Temple and Schur bounds for Fe₄ as a sulfide-bridged cubane

Sites 1, 3, 4 are Fe²⁺ (s = 2); site 2 is Fe³⁺ (s = 5/2). H = Σ J Sᵢ·Sⱼ over 6 bonds (model values, cm⁻¹):
J = 200 on 1–2, 2–3
J = 170 on 2–4
J = 50 on 1–3, 1–4, 3–4
Bound E(S), the lowest energy of total spin S, and find the ground state's spin.

Bounds are rounded outwards (lower ones down, upper ones up), and the squared elements w and the terms of Schur's sum are rounded up. Errors and differences come from the printed numbers.

With S(…) summing spins, H is H₀ = 50 S₁·S₄ + 50 S(1,4)·S₃ + 200 S(1,3,4)·S₂ plus V = −30 S₂·S₄. If S(1,4) and S(1,3,4) have spins a and b, H₀ has Kambe's levels ε = −75 b(b+1) + 100 S(S+1) − 1325. Also −30 S₂·S₄ ≥ −30×(5/2)×2 = −150.

By Weyl, a sector's nth level is at least its nth ε − 150; ρ is this bound for n = 2. Its first Kambe state has ⟨H⟩ = η ≥ E, where each bond of V adds J × projection factors × the dot product of the groups it joins. V's squared elements w to other states follow from 6j symbols, and only nonzero ones are listed. Temple gives E ≥ η − Σw/(ρ − η) if η < ρ. The Schur complement gives E ≥ L if L < ρ and Σ w/(ε − 150 − L) ≤ η − L.

S = 7/2, 18 multiplets: (a, b) = (4, 6) at ε = −2900, (3, 5) at −2000, (4, 5) at −2000, (2, 4) at −1250, …
  η = −2900 − 30×(1/3)×(−35/2) = −2725, and ρ = −2150.
  To (3, 5) at −2000: w = 30²×455/264 < 1552
  To (4, 5) at −2000: w = 30²×455/792 < 517.1
  Temple: E ≥ −2725 − 2069.1/575 ≥ −2728.60.
  Schur: L = −2728.58 works, as 1552/578.58 + 517.1/578.58 ≤ 2.683 + 0.894 = 3.577 ≤ 3.58.

S = 5/2, 18 multiplets: (a, b) = (3, 5) at ε = −2700, (4, 5) at −2700, (2, 4) at −1950, (3, 4) at −1950, …
  η = −2700 − 30×(3/10)×(−15) = −2565. The lowest ε is degenerate, so Weyl's E ≥ −2850 stands.

S = 3/2, 15 multiplets: (a, b) = (2, 4) at ε = −2450, (3, 4) at −2450, (4, 4) at −2450, (1, 3) at −1850, …
  η = −2450 − 30×(1/4)×(−25/2) = −2356.25. The lowest ε is degenerate, so Weyl's E ≥ −2600 stands.

Diagonalization certifies −2727.5373 ≤ E(7/2) ≤ −2727.5372. Errors from that upper end, relative to η − E ≈ −2725 + 2727.5372 = 2.5372, with Schur and Ritz keeping the lowest Kambe states exactly:
  Weyl: ≥ −3050 (12709%)
  Temple: ≥ −2728.60 (42%)
  1 state: ≥ −2728.58 (41%), ≤ −2725 (100%)
  3 states: ≥ −2727.5390 (0.071%), ≤ −2727.523 (0.56%)
  6 states: ≥ −2727.5373 (<0.01%), ≤ −2727.5371 (<0.01%)
Second-order perturbation theory, −2725 − 1552/900 − 517.1/900 ≈ −2727.30, is too high by 9.3% of η − E.

For other spins Weyl gives E(1/2) ≥ −2300 from (1, 3), E(9/2) ≥ −2150 from (4, 6), E(11/2) ≥ −1050 from (4, 6), and no less for the rest. That leaves S = 5/2 and 7/2 open. With every sector diagonalized, E(7/2) ≤ −2727.5372 and any other spin has E ≥ −2584.675, so 7/2 is lowest, by at least 142.8622 cm⁻¹.